Ising model on the NbO net, with J₁, J₂, J₃, J₄, J₄′ and h

The infinite NbO net consists of the integer points (x, y, z) with one or two odd coordinates, with metric R² = x² + y² + z². Each site has a spin σ = ±1, and H = Σ J σᵢσⱼ − Σ h σᵢ, counting each pair once, with couplings labelled by symmetry class.

class | R² | example | pairs per site
1 | 1 | (1,0,0) to (1,1,0) | 2
2 | 2 | (1,0,0) to (0,1,0) | 4
3 | 3 | (1,1,0) to (0,0,1) | 4
4 | 4 | (0,1,0) to (2,1,0), a site at its midpoint | 2
4′ | 4 | (−1,0,0) to (1,0,0), no site at its midpoint | 1

Bound the ground-state energy per site, E₀, for (J₁, J₂, J₃, J₄, J₄′, h) = (20, 3, 9, 9, −10, 169), (−3, 1, 1, 1, 2, 11) and (20, 21, 6, 10, −13, 68).

With spatial averages M = ⟨σ⟩ and C = ⟨σᵢσⱼ⟩, the energy per site is E = 2J₁C₁ + 4J₂C₂ + 4J₃C₃ + 2J₄C₄ + J₄′C₄′ − hM. An inequality that holds in every state of a small cluster can be averaged over all the cluster's symmetry images. That makes it a linear constraint on these moments in any configuration, periodic or not. Below, a, b, c, … are the values on a cluster's sites, in order, and brackets give the classes of their pairs. Each step adds a constraint that the last optimum violates, and minimizes E again. The steps were picked from a wider search, with the final certificate known.

For (20, 3, 9, 9, −10, 169), E = −169M + 40C₁ + 12C₂ + 36C₃ + 18C₄ − 10C₄′. Term by term, E ≥ −285 at the moments (M, C₁, C₂, C₃, C₄, C₄′) = (1, −1, −1, −1, −1, 1).
On the pair a (1,0,0), b (1,1,0) [in class 1], L₁ = ⟨(1−a)(1−b)⟩ = 1 − 2M + C₁ ≥ 0. It was −2 at the last optimum; now linear programming gives E ≥ −205 at (1, 1, −1, −1, −1, 1).
On (1,1,0), (0,0,1) [in class 3], L₂ = ⟨(1−a)(1−b)⟩ = 1 − 2M + C₃ ≥ 0. It was −2; now E ≥ −133 at (1, 1, −1, 1, −1, 1).
On (0,1,0), (2,1,0) [in class 4], L₃ = ⟨(1−a)(1−b)⟩ = 1 − 2M + C₄ ≥ 0. It was −2; now E ≥ −116 at (0, −1, −1, −1, −1, 1).
On the equilateral triangle a (1,0,0), b (0,1,0), c (0,0,1) [all pairs in class 2], ⟨(a+b+c)²⟩ = 3 + 6C₂ ≥ 1, as the sum is odd, so L₄ = 1 + 3C₂ ≥ 0. It was −2; now E ≥ −108 at (0, −1, −1/3, −1, −1, 1).
On (0,1,0), (2,1,0), (1,0,1) [ac, bc in class 3; ab in 4], (a+b+c)² ≥ 1 gives L₅ = 1 + 2C₃ + C₄ ≥ 0. It was −2; now E ≥ −305/3 at (1/3, −1/3, −1/3, −1/3, −1/3, 1).
On the tetrahedron a (1,0,0), b (0,1,0), c (1,1,0), d (1,0,1) [ac, ad, bc in 1; ab, cd in 2; bd in 3], ⟨(a+b+c+d−1)²⟩ = 5 − 8M + 6C₁ + 4C₂ + 2C₃ ≥ 1, so L₆ = 2 − 4M + 3C₁ + 2C₂ + C₃ ≥ 0. It was −4/3; now E ≥ −286/3 at (2/3, 1/3, −1/3, 1/3, 1/3, 1).
On (1,0,0), (0,1,0) [in class 2], L₇ = ⟨(1−a)(1−b)⟩ = 1 − 2M + C₂ ≥ 0. It was −2/3; now E ≥ −189/2 at (1/2, 0, 0, 0, 0, 1).
On a (1,−1,0), b (1,0,0), c (1,1,0), d (0,0,1), e (2,0,1) [ab, bc in 1; bd, be in 2; ad, ae, cd, ce in 3; ac, de in 4], ⟨(a+b+c+d+e−2)²⟩ = 9 − 20M + 4C₁ + 4C₂ + 8C₃ + 4C₄ ≥ 1, so L₈ = 2 − 5M + C₁ + C₂ + 2C₃ + C₄ ≥ 0. It was −1/2; now E ≥ −451/5 at (3/5, 1/5, 1/5, 1/5, 1/5, 1).
On a (1,0,−1), b (1,0,0), c (0,1,0), d (1,1,0), e (2,1,0), f (1,0,1) [ab, bd, bf, cd, de in 1; ad, bc, be, df in 2; ac, ae, cf, ef in 3; af, ce in 4], ⟨(a+b+c+d+e+f−3)²⟩ = 15 − 36M + 10C₁ + 8C₂ + 8C₃ + 4C₄ ≥ 1, so L₉ = 7 − 18M + 5C₁ + 4C₂ + 4C₃ + 2C₄ ≥ 0. It was −4/5; now E ≥ −177/2 at (1/2, 0, 1/2, 0, 0, 1).
The certificate is E + 177/2 = (207/8)L₁ + (41/2)L₂ + (41/4)L₃ + (7/2)L₈ + (17/8)L₉ + 10(1 − C₄′), in which no term is negative. From above, a search of periodic cells suggests σ = −1 only at (1,0,0), (3,0,0), (0,1,0), (0,3,0), (0,0,1), (0,0,3), with periods (2,2,2), (2,−2,2), (−2,2,2) (24-site cell). Per cell 24 of 48, 24 of 96, 48 of 96, 24 of 48 and 0 of 24 pairs are antiparallel, which matches the optimum, so E₀ = −177/2.
Relative to the ordering energy (a uniformly random configuration’s energy minus this one’s), 177/2, the gap went 222%, 132%, 50%, 31%, 22%, 15%, 7.7%, 6.8%, 1.9%, 0, and dropping one constraint reopens it to 19% (L₁), 23% (L₂), 23% (L₃), 1.3% (L₈) or 1.9% (L₉). For general couplings the multipliers are (20J₁ − 44J₂ + 8J₃ + 4J₄ − h)/8 on L₁, (h − 4J₁ − 4J₂ − 4J₄)/2 on L₂, (4J₄ + h − 4J₁ − 4J₂ − 8J₃)/4 on L₃, (4J₁ − 4J₂ + 8J₃ + 4J₄ − h)/2 on L₈, (12J₂ + h − 4J₁ − 8J₃ − 4J₄)/8 on L₉ and −J₄′ on (1 − C₄′). Varying h alone, the proof holds for 152 ≤ h ≤ 176.

For (−3, 1, 1, 1, 2, 11), E = −11M − 6C₁ + 4C₂ + 4C₃ + 2C₄ + 2C₄′. With L₁ to L₉, E ≥ −15 at (1/3, 1, −1/3, −1/3, −1/3, −1).
On (−1,0,0), (1,0,0) [in class 4′], L₁₀ = ⟨(1−a)(1−b)⟩ = 1 − 2M + C₄′ ≥ 0. It was −2/3; now E ≥ −41/3 at (1/3, 1, −1/3, −1/3, −1/3, −1/3).
On the centred square a (1,0,0), b (0,1,0), c (1,1,0), d (2,1,0), e (1,2,0) [ac, bc, cd, ce in 1; ab, ad, be, de in 2; ae, bd in 4], ⟨(a+b−2c+d+e−1)²⟩ = 9 − 4M − 16C₁ + 8C₂ + 4C₄ ≥ 1, so L₁₁ = 2 − M − 4C₁ + 2C₂ + C₄ ≥ 0. It was −10/3; now E ≥ −53/6 at (0, 7/12, −1/3, −1, 1, −1).
On a (0,0,−1), b (−1,−1,0), c (0,−1,0), d (1,−1,0), e (−1,0,0), f (1,0,0), g (−1,1,0), k (0,1,0), l (1,1,0), m (0,0,1), add these lines, whose means follow the arrows:
  −(c + e + f + k) − 2(b + d + g + l) − 3(a + m) → −18M
  −(bc + be + cd + df + eg + fl + gk + kl) → −8C₁
  ce + cf + ek + fk → 4C₂
  ab + ad + ag + al + bm + dm + gm + lm → 8C₃
  bd + bg + dl + gl → 4C₄
  am + ck + ef → 3C₄′
Over 2¹⁰ states the least sum is −11, so L₁₂ = 11 − 18M − 8C₁ + 4C₂ + 8C₃ + 4C₄ + 3C₄′ ≥ 0. It was −2; now E ≥ −8 at (1/3, 1/2, −1/3, −1/3, 1, −1/3).
On the regular octahedron a (0,0,−1), b (0,−1,0), c (−1,0,0), d (1,0,0), e (0,1,0), f (0,0,1) [ab, ac, ad, ae, bc, bd, bf, ce, cf, de, df, ef in 2; af, be, cd in 4′], ⟨(a+b+c+d+e+f−3)²⟩ = 15 − 36M + 24C₂ + 6C₄′ ≥ 1, so L₁₃ = 7 − 18M + 12C₂ + 3C₄′ ≥ 0. It was −4; now E ≥ −47/6 at (0, 7/12, −1/3, −3/4, 1, −1).
On a (0,−1,−1), b (0,0,−1), c (1,0,−1), d (2,0,−1), e (0,1,−1), f (0,−1,0), g (1,−1,0), k (2,−1,0), l (−1,0,0), m (1,0,0), o (0,1,0), p (1,1,0), r (2,1,0), s (0,−1,1), t (0,0,1), u (1,0,1), v (2,0,1), w (0,1,1), add:
  a + e + s + w − (c + g + p + u) − 2(d + k + r + v) − 3l − 5m − 6(b + f + o + t) → −40M
  −(ab + af + bc + be + eo + fg + fs + op + ow + st + tu + tw) − 3(cm + gm + mp + mu) → −24C₁
  bf + bl + bm + bo + cg + cp + dm + fl + fm + ft + gu + km + lo + lt + mo + mr + mt + mv + ot + pu → 20C₂
  am + bg + bp + cf + co + em + fu + gt + ms + mw + ou + pt → 12C₃
  cu + gp → 2C₄
  3lm + 2(bt + fo) + dv + kr → 9C₄′
  bu + ct + fp + go − (cl + gl + lp + lu) → 0, in a further class 5, with R² = 5
  bk + br + df + do + fv + kt + ov + rt − (ap + au + cs + cw + eg + eu + gw + ps) → 0, in a further class 6, with R² = 6
Over 2¹⁸ states the least sum is −29, so L₁₄ = 29 − 40M − 24C₁ + 20C₂ + 12C₃ + 2C₄ + 9C₄′ ≥ 0. It was −23/3; now E ≥ −51/7 at (11/21, 4/7, 4/21, 1/21, 3/7, 1/21).
The certificate is E + 51/7 = (1/14)L₁₀ + (2/7)L₁₁ + (11/28)L₁₂ + (1/28)L₁₃ + (1/14)L₁₄. Take σ = −1 only at (0,1,0), (0,0,1), (0,1,1), (0,1,2), (0,1,3), (0,2,3), with periods (2,2,0), (2,−2,0), (0,0,4) (24-site cell). Per cell 12 of 48, 40 of 96, 48 of 96, 16 of 48 and 12 of 24 pairs are antiparallel, and the moments are (1/2, 1/2, 1/6, 0, 1/3, 0), so −51/7 ≤ E₀ ≤ −43/6. The gap, (2/7)·(1/6) + (1/14)·1 = 5/42, comes from L₁₁ = 1/6 and L₁₄ = 1. The search did not close it.
Relative to the ordering energy, 43/6, the gap went 109%, 91%, 23%, 12%, 9.3%, 1.7%, and dropping one constraint widens it to 2.7% (L₁₀), 14% (L₁₁), 15% (L₁₂), 3.6% (L₁₃) or 9.3% (L₁₄). The simpler choice of σ = −1 only at (0,0,1), (1,0,1), (1,0,2), with periods (1,1,1), (2,0,−2), (0,2,−2) (9-site cell) has moments (1/3, 1/3, 0, 0, −1/3, −1/3), so the certificate's nonzero term is L₁₄ = 4, and it lies (1/14)·4 = 2/7 above the lower bound.

For (20, 21, 6, 10, −13, 68), E = −68M + 40C₁ + 84C₂ + 24C₃ + 20C₄ − 13C₄′. With L₁ to L₁₄, E ≥ −709/9 at (0, −4/9, −1/3, 0, −1, 1).
On the square a (1,0,0), b (0,1,0), c (2,1,0), d (1,2,0) [ab, ac, bd, cd in 2; ad, bc in 4], ⟨(a+b+c+d−1)²⟩ = 5 − 8M + 8C₂ + 4C₄ ≥ 1, so L₁₅ = 1 − 2M + 2C₂ + C₄ ≥ 0. It was −2/3; now E ≥ −665/9 at (−1/3, −8/9, −1/3, 0, −1, 1).
On the octahedron a (1,0,0), b (0,1,0), c (1,1,0), d (0,0,1), e (1,0,1), f (0,1,1) [ac, ae, bc, bf, de, df in 1; ab, ad, bd, ce, cf, ef in 2; af, be, cd in 3], ⟨(a+b+c+d+e+f−1)²⟩ = 7 − 12M + 12C₁ + 12C₂ + 6C₃ ≥ 1, so L₁₆ = 1 − 2M + 2C₁ + 2C₂ + C₃ ≥ 0. It was −7/9; now E ≥ −175/3 at (−1/3, −1/2, −1/3, 0, −1, 1).
On a (1,0,0), b (0,1,0), c (2,1,0), d (1,2,0), e (1,0,1), f (0,1,1), g (2,1,1), add:
  −(f + g) − 2(a + b + c + d + e) → −12M
  3(bf + cg) + 2ae → 8C₁
  2(ab + ac + bd + cd) + ef + eg → 10C₂
  2(be + ce) + af + ag + df + dg → 8C₃
  2(ad + bc) → 4C₄
  −4fg → −4C₄′
  2de − (bg + cf) → 0, in class 5
Over 2⁷ states the least sum is −10, so L₁₇ = 5 − 6M + 4C₁ + 5C₂ + 4C₃ + 2C₄ − 2C₄′ ≥ 0. It was −2/3; now E ≥ −57 at (−1/3, −2/3, −1/3, 1/3, −1, 1).
On a cluster of 16 sites, optimized weights (not listed), checked on all 2¹⁶ states, give L₁₈ = 29 − 46M + 41C₁ + 38C₂ + 24C₃ + 10C₄ − 8C₄′ ≥ 0. It was −17/3; now E ≥ −3661/69 at (11/69, 5/69, −1/3, −11/69, −1/69, 1).
The certificate is E + 3661/69 = (514/69)L₄ + (264/23)L₁₅ + (96/23)L₁₆ + (18/23)L₁₇ + (16/23)L₁₈ + (135/23)(1 − C₄′). Take σ = −1 only at (0,1,0), (0,3,0), (0,0,1), (1,0,1), (1,2,1), (1,0,2), (1,2,2), (0,0,3), (0,1,3), (0,3,3), with periods (2,2,0), (2,−2,0), (0,0,4) (24-site cell). Per cell 24 of 48, 64 of 96, 48 of 96, 24 of 48 and 0 of 24 pairs are antiparallel, and the moments are (1/6, 0, −1/3, 0, 0, 1), so −3661/69 ≤ E₀ ≤ −157/3. The gap, (18/23)·(1/3) + (16/23)·(2/3) = 50/69, comes from L₁₇ = 1/3 and L₁₈ = 2/3. The search did not close it.
Relative to the ordering energy, 157/3, the gap went 51%, 41%, 11%, 8.9%, 1.4%, and dropping one constraint widens it to 30% (L₄), 15% (L₁₅), 2.3% (L₁₆), 2.1% (L₁₇) or 8.9% (L₁₈). The simpler choice of σ = −1 only at (0,1,0), (1,0,1), (1,0,2), (0,1,3), with periods (2,0,0), (0,2,0), (0,0,4) (12-site cell) has moments (1/3, 0, −1/3, 1/3, 1/3, 1), so the certificate's nonzero terms are L₁₇ = 4/3 and L₁₈ = 13/3, and it lies (18/23)·(4/3) + (16/23)·(13/3) = 280/69 above the lower bound.

The searches whose results were kept took 5 s.